Bounding an observable with 2-RDM conditions: 6 electrons in 7 orbitals of the singlet C=NC[C]F with its C3–H9 bond stretched to 2.05 Å

The singlet C₃H₄FN (SMILES C=NC[C]F, with its heavy atoms numbered from the left), with its C3–H9 bond stretched from 1.11 to 2.05 Å. We keep 6 electrons in 7 localized RHF/6-31G orbitals, and freeze the other 32. Filled in the mean field: 1 = sp(N), 2 = sp(C4), 3 = σ(C3–H9). Empty: 4 = σ*(C3–H9), 5 = p(C4), 6 = outer sp(C4), 7 = outer sp(N). Outer orbitals lie beyond the valence shells.

H = Σ h_pq E_pq + ½ Σ (pq|rs)(E_pq E_rs − δ_qr E_ps), where E_pq = a_p†a_q + b_p†b_q, and a and b annihilate up and down electrons. Our bounds are for this finite model, defined by these rounded integrals, with h_pq = h_qp, (pq|rs) = (qp|rs) = (rs|pq) and all others zero. Repulsion integrals under 8 were replaced by their mean field. All energies are in millihartree.
h11 = −2078, h22 = −1989, h33 = −1791, h44 = −1593, h55 = −1752, h66 = −946, h77 = −820, h12 = −2, h13 = 72, h14 = −29, h17 = 196, h23 = −3, h25 = 23, h26 = 215, h34 = −176, h35 = 69, h45 = −1, h46 = 8, h47 = 22, h56 = −5, h57 = −2, h67 = 9
(11|11) = 724, (11|22) = 174, (11|33) = 221, (11|44) = 276, (11|55) = 198, (11|66) = 162, (11|77) = 605, (22|22) = 676, (22|33) = 240, (22|44) = 229, (22|55) = 534, (22|66) = 555, (22|77) = 170, (33|33) = 434, (33|44) = 439, (33|55) = 273, (33|66) = 222, (33|77) = 207, (44|44) = 484, (44|55) = 265, (44|66) = 213, (44|77) = 252, (55|55) = 568, (55|66) = 449, (55|77) = 192, (66|66) = 500, (66|77) = 159, (77|77) = 555
(14|14) = 34, (17|17) = 129, (25|25) = 76, (26|26) = 116, (34|34) = 148, (35|35) = 33, (45|45) = 15, (47|47) = 16, (56|56) = 21
(11|13) = −13, (11|14) = 105, (11|17) = −158, (11|26) = −14, (11|34) = 57, (11|35) = 8, (11|45) = 19, (11|47) = −59, (11|67) = 15, (22|14) = −10, (22|26) = −150, (22|34) = 37, (22|35) = −74, (22|45) = 16, (22|67) = −16, (33|14) = −42, (33|17) = −19, (33|25) = −12, (33|26) = −19, (33|34) = −12, (33|35) = 45, (33|47) = 24, (44|14) = −38, (44|17) = −35, (44|25) = −8, (44|26) = −17, (44|34) = 16, (44|35) = 52, (44|47) = 24, (55|13) = −9, (55|14) = −13, (55|17) = −9, (55|26) = −124, (55|34) = 43, (55|35) = −74, (55|45) = 16, (55|67) = −10, (66|14) = −10, (66|26) = −97, (66|34) = 28, (66|35) = −57, (66|45) = 12, (66|67) = −14, (77|13) = −11, (77|14) = 82, (77|17) = −103, (77|26) = −13, (77|34) = 50, (77|45) = 16, (77|47) = −45, (77|67) = 13
(13|34) = −29, (13|45) = −9, (14|17) = −36, (14|35) = −9, (14|47) = −19, (15|34) = −8, (17|47) = 33, (23|25) = −17, (25|56) = −17, (26|34) = −8, (26|35) = 23, (34|35) = −15, (34|37) = 14, (34|45) = 45, (34|46) = −9

We want two-sided bounds on A = m2n6, a charge correlation of sp(C4) and outer sp(C4), in the lowest singlet. Which conditions matter for it? The variational 2-RDM (two-electron reduced density matrix) lower bound, or bootstrap, is a semidefinite program. Its unknowns are the one- and two-body moments (expectation values), and it minimizes ⟨H⟩ under conditions that the true state meets. The moments that it finds, the minimizer, need not be those of any state. They can be taken real, and averaged over spin rotations. We start with the sum rules ⟨N⟩ = 6, ⟨E_pq N⟩ = 6⟨E_pq⟩ and ⟨S²⟩ = 0, and with ⟨O†O⟩ ≥ 0 for every O that removes two electrons (the P condition), adds two (Q) or moves one (G). To bound A, we minimize ⟨A⟩ or ⟨−A⟩ instead, with the ceiling ⟨H⟩ ≤ −7414.52, which is just above the energy of multireference CISD (up to two electrons moved from 2220000 or 2202000). We build several such CI states with the help of the exact eigenvector, and pick one with a small error. At each step we try further conditions, going on to larger ones, up to a limit, if none gains much. We shortlist them by their results, and from that list keep the cheapest that narrows the range at least three quarters as much as the best. Tables also give the gain in the energy bound.

For orbital 1, say, α1 = a1†a1, β1 = b1†b1, α1′ = 1 − α1, n1 = E11, m1 = 2 − n1, S1 is its spin, and z1, s1 and d1 project on zero, single and double occupation. A configuration lists the number of electrons in each orbital. We compare with a trial state, here the lowest singlet eigenvector, at −7415.266. Its main configurations, with their weights rounded down, are 2220000 89.4%, 2202000 6.5%, 2020200 1.7%, 2201100 0.60%, 2020020 0.34%, 0220002 0.28%. Numbers are computed in floating point unless they are called proved. Proved bounds are rounded outwards. Unproved energies and gains can be off by 1 in their last digit, as we round them so that they add up. Working uses the printed numbers, an expectation value given without working uses the unrounded moments, and a 0 may be a small number rounded.

The trial state has ⟨A⟩ = 0.0160. Adding λA to H, made Hermitian, would change its energy by λ⟨A⟩ − ½χλ² to second order, with χ = 0.0672 per hartree. So actual states with a small extra energy g can shift ⟨A⟩ by about √(2χg). P, Q and G bound the energy by −7418.751, which is g = 4.231 below the ceiling, and that suggests a range of ±0.0238. Diagonalizing H + λA for all λ shows that actual singlet states within that g shift it by −0.0148 and +0.0330 at most.

Step 1. The range is 0.0017 to 0.0529, a width of 0.0512. We always look at the end that is further from the trial state's value. Here that is the upper end, the minimizer of ⟨−A⟩. We show a few of the moments, rounded, in units of 10⁻⁵. We mostly pick ones that differ a lot from the trial state's, or that A or a test below depends on.
moment | meaning | trial state | minimizer
n6 | electrons in outer sp(C4) | 850 | 2694
z2 | sp(C4) empty | 2318 | 3229
m1n4 | holes in sp(N) times electrons in σ*(C3–H9) | 1080 | 2037
m1n7 | holes in sp(N) times electrons in outer sp(N) | 1505 | 1853
m2n5 | holes in sp(C4) times electrons in p(C4) | 7780 | 9236
m2n6 | holes in sp(C4) times electrons in outer sp(C4) | 1596 | 5293
E62² | a pair from sp(C4) to outer sp(C4) | −12079 | −21255
Against the trial state, the minimizer changes the terms of H that move no electrons by +20.97. Among the others, it saves most on moving a pair from sp(C4) to outer sp(C4) (−10.64).
With K = n4 + n5 + n6 + n7 electrons excited, ⟨K(K − 1)⟩/⟨K⟩ would be 1 for double excitations alone. It is 1.08 in the trial state and 1.50 in the minimizer, whose excitations come in larger bunches.

To find the numbered tests, we scan thousands of simple inequalities at the minimizer, and pick a few that it breaks, favouring short ones with a large estimated gain. For contrast, we sometimes add one that it meets.

(1) X = α4 + α7 − α1′ takes integer values, so X(X − 1) ≥ 0.
⟨½X(X − 1)⟩ = ⟨α1′ − α1′α4 − α1′α7 + α4α7⟩ = 847 − 525 − 464 + 47 = −95, which is impossible. The trial state gives 38.

Erdahl's T1 condition is ⟨O†O + OO†⟩ ≥ 0 for any sum O of products of three annihilators. The three-body terms cancel.
(2) This tests the amplitude for moving an electron from σ(C3–H9) to p(C4) with the T1 operators u = a2b5a6, v = b2a5a6 and w = a2b3a6, writing (u,v) for ⟨u†v + vu†⟩.
(u,u) = ⟨α2β5α6 + α2′β5′α6′⟩ = ⟨α2′ − α2′β5 − α2′α6 + β5α6⟩ = 3388 − 2337 − 1346 + 261 = −34, which is already impossible
(v,v) = ⟨β2α5α6 + β2′α5′α6′⟩ = ⟨β2′ − β2′α5 − β2′α6 + α5α6⟩ = 3388 − 2337 − 1300 + 225 = −24, which is already impossible
(w,w) = ⟨α2β3α6 + α2′β3′α6′⟩ = ⟨α6 + α2′β3′ − α2′α6 − β3′α6⟩ = 1347 + 1022 − 1346 − 366 = 657
(u,v) = ⟨−a2†b5†b2a5⟩ = 56
(u,w) = ⟨−b5†b3α2′ + b5†b3α6⟩ = −(−245) + 9 = 254
(v,w) = ⟨−a5†b2†b3a2⟩ = −269
For O = 2u − 2v − w, (O,O) = 4(−34) + 4(−24) + 657 − 8(56) − 4(254) + 4(−269) = −2115, which is impossible. The trial state gives 356.

T2 is like T1, but for products of a creator followed by two annihilators.
(3) This tests the amplitude for moving an electron from σ(C3–H9) to p(C4) with the T2 operators u = b2†a2a3, v = b2†a2a5 and w = b6†a2a5.
(u,u) = ⟨α2β2′α3 + α2′β2α3′⟩ = ⟨β2′ − α2′β2′ + α2′α3′ − β2′α3′⟩ = 3388 − 3229 + 889 − 1022 = 26
(v,v) = ⟨α2β2′α5 + α2′β2α5′⟩ = ⟨α2′ − α2′β2′ − α2′α5 + β2′α5⟩ = 3388 − 3229 − 2281 + 2337 = 215
(w,w) = ⟨α2α5β6′ + α2′α5′β6⟩ = ⟨α5 − α2′α5 + α2′β6 − α5β6⟩ = 2860 − 2281 + 1300 − 261 = 1618
(u,v) = ⟨−a5†a3α2′ + a5†a3β2′⟩ = −24 + (−245) = −269
(u,w) = ⟨−a3†b6†b2a5⟩ = −322
(v,w) = ⟨b6†b2α2′ − b6†b2α5⟩ = −134 − 120 = −254
For O = 3u + 2v + w, (O,O) = 9(26) + 4(215) + 1618 + 12(−269) + 6(−322) + 4(−254) = −3464, which is impossible. The trial state gives 491.

T2′ extends T2 by letting each of its two squares add its own single annihilators, on any of the same orbitals, to O. Braces limit O to some orbitals. Three sets in braces give the orbitals for each of O's three factors. Doublet or quartet limits O to that spin. We can ask that a few orbitals have a positive reduced density matrix, with only the electron numbers and spins that the other orbitals can complete. Its higher moments are new unknowns, shared with any other condition on those orbitals. The Brillouin conditions are ⟨[H, E_pq]⟩ = 0, which holds in any eigenstate.
A condition's cost is its number of Lagrange multipliers: one for an equation or inequality, and r(r + 1)/2 for each spin block with r rows, which makes 3724 for P, Q and G.
To search for good orbitals for a type of condition, we estimate the gains of many choices for the end that we look at, solve with up to three of the most promising, and list the best for that end. Other candidates may just take the orbitals of a numbered test. In all we solve with 13 conditions, and list 9.
condition | cost | energy gain | least ⟨A⟩ | greatest ⟨A⟩ | width
(3) alone | 1 | 0.044 | 0.0017 | 0.0524 | 0.0507
T1 on {2}{6}{3,5} | 13 | 0.188 | 0.0017 | 0.0516 | 0.0499
Brillouin conditions | 21 | 0.000 | 0.0017 | 0.0529 | 0.0512
(1) for every choice of orbitals | 35 | 0.077 | 0.0017 | 0.0526 | 0.0509
quartet T2 on {1,3,4} | 45 | 0.087 | 0.0017 | 0.0523 | 0.0506
T2 on {2,6}†{2}{3,5} | 46 | 0.096 | 0.0017 | 0.0521 | 0.0504
quartet T2 on {2,5,6}†{2,5,6}{3,5,6} | 171 | 0.146 | 0.0017 | 0.0514 | 0.0497
density matrices of {1,3,4} and {3,4,5} | 210 | 1.033 | 0.0027 | 0.0467 | 0.0440
T2′ on {2,6}†{2,3}{2,5} | 274 | 0.110 | 0.0017 | 0.0521 | 0.0504
The Brillouin conditions close 0% of the energy gap, and 0% of the range. We keep the density matrices of {1,3,4} and {3,4,5}.

Step 2. We look at the upper end, the minimizer of ⟨−A⟩. The unit is now 10⁻⁴.
moment | meaning | trial state | minimizer
d7 | outer sp(N) doubly occupied | 33 | 37
n6 | electrons in outer sp(C4) | 85 | 240
m1n4 | holes in sp(N) times electrons in σ*(C3–H9) | 108 | 191
m2n6 | holes in sp(C4) times electrons in outer sp(C4) | 160 | 467
E62² | a pair from sp(C4) to outer sp(C4) | −1208 | −2023
⟨K(K − 1)⟩/⟨K⟩ is 1.34, against 1.08 in the trial state.

(4) An orbital that is empty or doubly occupied acts as a spin ½ (Anderson's pseudospin), which adding a pair flips. W = ¼[(n5 − 1)(n6 − 1) + (E56² + E65²)] is a product of the pseudospins of p(C4) and outer sp(C4). It is ¼ or −¾ if neither is singly occupied, and otherwise 0. So W ≤ ¼(1 − s5).
⟨¼(1 − s5) − W⟩ = ⟨¼ n6 + ½ d5 − ¼ n5n6 − ½ E65²⟩ = ¼(240) + ½(221) − ¼(75) − ½(276) = 13.75, so it holds. The trial state gives 35.

(5) X = β4 + β7 − α1′ takes integer values, so X(X − 1) ≥ 0.
⟨½X(X − 1)⟩ = ⟨α1′ − α1′β4 − α1′β7 + β4β7⟩ = 81 − 46 − 43 + 2 = −6, which is impossible. The trial state gives 6.7.

(6) The spin of σ*(C3–H9) can couple to outer sp(N) only while that holds one electron, and S4·S7 is −¾ in a singlet and ¼ in a triplet. So S4·S7 ≥ −¾ s7.
⟨¾ s7 + S4·S7⟩ = ¾(18) + (−16) = −2.5, which is impossible. The trial state gives 0.7.

A triangle inequality says that the probabilities of an occupation pattern on three spin orbitals and of its opposite have a nonnegative sum.
We solve with 25 conditions, and list 10. From a long list like this one we also drop some at random, but never the best of all for that end.
condition | cost | energy gain | least ⟨A⟩ | greatest ⟨A⟩ | width
(6) alone | 1 | 0.006 | 0.0027 | 0.0466 | 0.0439
density matrix of {4,7} | 15 | 0.006 | 0.0027 | 0.0466 | 0.0439
Brillouin conditions | 21 | 0.034 | 0.0027 | 0.0465 | 0.0438
quartet T1 on {1,3,4,5,7} | 55 | 0.408 | 0.0033 | 0.0446 | 0.0413
density matrix of {1,4,7} | 105 | 0.325 | 0.0031 | 0.0450 | 0.0419
(5) for every choice of orbitals | 105 | 0.037 | 0.0027 | 0.0466 | 0.0439
density matrices of {2,3,5}, {2,4,5}, {2,5,6} and {4,5,6} | 420 | 0.379 | 0.0032 | 0.0437 | 0.0405
T2 on {2,3,5} | 423 | 0.045 | 0.0027 | 0.0464 | 0.0437
all triangle inequalities | 728 | 0.075 | 0.0027 | 0.0463 | 0.0436
T1 on {1,3,4,5,7} | 875 | 1.137 | 0.0045 | 0.0398 | 0.0353
We keep T1 on {1,3,4,5,7}.

Step 3. We look at the upper end, the minimizer of ⟨−A⟩.
moment | meaning | trial state | minimizer
n6 | electrons in outer sp(C4) | 85 | 206
m2n5 | holes in sp(C4) times electrons in p(C4) | 778 | 826
m2n6 | holes in sp(C4) times electrons in outer sp(C4) | 160 | 398
E62² | a pair from sp(C4) to outer sp(C4) | −1208 | −1875
E62E53 | electrons from sp(C4) to outer sp(C4) and from σ(C3–H9) to p(C4) | −543 | −737
⟨K(K − 1)⟩/⟨K⟩ is 1.31, against 1.08 in the trial state.

(7) X = α5 + α6 − α2′ takes integer values, so X(X − 1) ≥ 0.
⟨½X(X − 1)⟩ = ⟨α2′ − α2′α5 − α2′α6 + α5α6⟩ = 291 − 205 − 103 + 14 = −3, which is impossible. The trial state gives 2.6.

(8) This tests the amplitude for moving an electron from σ(C3–H9) to p(C4) with the T1 operators u = a2b5a6, v = a2b3a6 and w = a2a5b6.
(u,u) = ⟨α2β5α6 + α2′β5′α6′⟩ = ⟨α2′ − α2′β5 − α2′α6 + β5α6⟩ = 291 − 208 − 103 + 17 = −3, which is already impossible
(v,v) = ⟨α2β3α6 + α2′β3′α6′⟩ = ⟨α6 + α2′β3′ − α2′α6 − β3′α6⟩ = 103 + 44 − 103 − 17 = 27
(w,w) = ⟨α2α5β6 + α2′α5′β6′⟩ = ⟨α2′ − α2′α5 − α2′β6 + α5β6⟩ = 291 − 205 − 96 + 17 = 7
(u,v) = ⟨−b5†b3α2′ + b5†b3α6⟩ = −(−11) + (−2) = 9
(u,w) = ⟨−a5†b6†b5a6⟩ = −3
(v,w) = ⟨−a5†b6†b3a6⟩ = 4
For O = 3u − v + w, (O,O) = 9(−3) + 27 + 7 − 6(9) + 6(−3) − 2(4) = −73, which is impossible. The trial state gives 18.9.

We solve with 27 conditions, and list 10.
condition | cost | energy gain | least ⟨A⟩ | greatest ⟨A⟩ | width
(7) alone | 1 | 0.000 | 0.0045 | 0.0397 | 0.0352
T1 on {2}{6}{3,5} | 13 | 0.035 | 0.0045 | 0.0394 | 0.0349
Brillouin conditions | 21 | 0.005 | 0.0045 | 0.0397 | 0.0352
(7) for every choice of orbitals | 35 | 0.000 | 0.0045 | 0.0397 | 0.0352
T2 on {2,6}†{2,6}{3,4,5} | 378 | 0.092 | 0.0046 | 0.0387 | 0.0341
T2′ on {2,5,6} | 606 | 0.006 | 0.0045 | 0.0395 | 0.0350
T1 on {2,3,4,5,6} | 875 | 0.340 | 0.0050 | 0.0361 | 0.0311
density matrix of {2,3,5,6} | 902 | 0.299 | 0.0050 | 0.0362 | 0.0312
T1 on {1,2,3,4,5,6} | 2695 | 0.520 | 0.0054 | 0.0350 | 0.0296
T2 on {1,2,5,6}†{2,5,6}{1,2,3,6} | 3906 | 0.110 | 0.0047 | 0.0387 | 0.0340
We keep T1 on {1,2,3,4,5,6}.

Step 4. We look at the upper end, the minimizer of ⟨−A⟩.
moment | meaning | trial state | minimizer
n6 | electrons in outer sp(C4) | 85 | 183
m1m2 | holes in sp(N) times holes in sp(C4) | 6 | 116
m2n6 | holes in sp(C4) times electrons in outer sp(C4) | 160 | 350
E62² | a pair from sp(C4) to outer sp(C4) | −1208 | −1790
E62E53 | electrons from sp(C4) to outer sp(C4) and from σ(C3–H9) to p(C4) | −543 | −687

The stability condition is ⟨[O†, [H, O]]⟩ ≥ 0 for every combination O of the E_pq, which keeps N and S and so can't lower the energy.
We solve with 28 conditions, and list 10.
condition | cost | energy gain | least ⟨A⟩ | greatest ⟨A⟩ | width
Brillouin conditions | 21 | 0.005 | 0.0054 | 0.0349 | 0.0295
T2 on {2,3,6} | 423 | 0.002 | 0.0054 | 0.0349 | 0.0295
all triangle inequalities | 728 | 0.000 | 0.0054 | 0.0350 | 0.0296
T2 on {2,6}†{2,3,6}{3,4,5} | 731 | 0.015 | 0.0054 | 0.0348 | 0.0294
density matrix of {1,3,4,5} | 902 | 0.126 | 0.0058 | 0.0339 | 0.0281
stability condition | 1225 | 0.000 | 0.0054 | 0.0350 | 0.0296
density matrices of {1,3,4,5} and {2,3,4,5} | 1804 | 0.232 | 0.0060 | 0.0331 | 0.0271
T1 on {1,7}{1,2,3,4,5}{1,3,4,5,6} | 2278 | 0.026 | 0.0055 | 0.0347 | 0.0292
all of T1 | 6958 | 0.156 | 0.0058 | 0.0336 | 0.0278
T2′ on {1,2,3,4,5,6,7}†{2,5,6}{1,2,3,6} | 13951 | 0.177 | 0.0057 | 0.0333 | 0.0276
We keep the density matrices of {1,3,4,5} and {2,3,4,5}.

Step 5. We look at the upper end, the minimizer of ⟨−A⟩.
moment | meaning | trial state | minimizer
d6 | outer sp(C4) doubly occupied | 37 | 79
n6 | electrons in outer sp(C4) | 85 | 174
m1m2 | holes in sp(N) times holes in sp(C4) | 6 | 122
m2n6 | holes in sp(C4) times electrons in outer sp(C4) | 160 | 331
E62² | a pair from sp(C4) to outer sp(C4) | −1208 | −1744

(9) This tests the amplitude for moving an electron from σ*(C3–H9) to outer sp(N) with the T2 operators u = b7†a4a7 and v = b6†a6a7.
(u,u) = ⟨α4α7β7′ + α4′α7′β7⟩ = ⟨β7 + α4α7 − α4β7 − α7β7⟩ = 41 + 4 − 12 − 33 = 0
(v,v) = ⟨α6β6′α7 + α6′β6α7′⟩ = ⟨β6 − α6β6 + α6α7 − β6α7⟩ = 87 − 79 + 8 − 12 = 4
(u,v) = ⟨−a6†b7†b6a4⟩ = −6
For O = 3u + 2v, (O,O) = 9(0) + 4(4) + 12(−6) = −56, which is impossible. The trial state gives 24.7.

We solve with 28 conditions, and list 10.
condition | cost | energy gain | least ⟨A⟩ | greatest ⟨A⟩ | width
Brillouin conditions | 21 | 0.008 | 0.0060 | 0.0331 | 0.0271
quartet T1 on {1,3,4,5,6,7} | 210 | 0.022 | 0.0061 | 0.0329 | 0.0268
T2 on {4,6,7} | 423 | 0.000 | 0.0060 | 0.0331 | 0.0271
quartet T1 | 630 | 0.026 | 0.0061 | 0.0329 | 0.0268
all triangle inequalities | 728 | 0.000 | 0.0060 | 0.0331 | 0.0271
density matrix of {2,5,6,7} | 902 | 0.063 | 0.0061 | 0.0326 | 0.0265
T1 on {1,3,4,5,6,7} | 2695 | 0.048 | 0.0061 | 0.0327 | 0.0266
T2′ on {6,7}†{2,3,4,6}{2,3,5,6,7} | 3181 | 0.008 | 0.0060 | 0.0330 | 0.0270
all of T1 | 6958 | 0.145 | 0.0064 | 0.0318 | 0.0254
T2′ on {2,6,7}†{2,3,4,5,6}{2,4,5,6,7} | 7590 | 0.030 | 0.0061 | 0.0328 | 0.0267
We keep all of T1.

For comparison, we add whole conditions to P, Q and G in place of ours.
condition | cost | energy gap | width | width with the Brillouin conditions too
all of T1 | 6958 | 0.662 | 0.0280 | 0.0280
all of T2′ | 74781 | 0.075 | 0.0211 | 0.0210

For the conditions that we kept, the Lagrange multipliers write A and −A as constants plus terms with nonnegative expectation values (sum-of-squares certificates, too long to print). Rounding them and the trial state, checking in exact arithmetic and rounding the result outwards proves 0.0063 ≤ ⟨A⟩ ≤ 0.0319.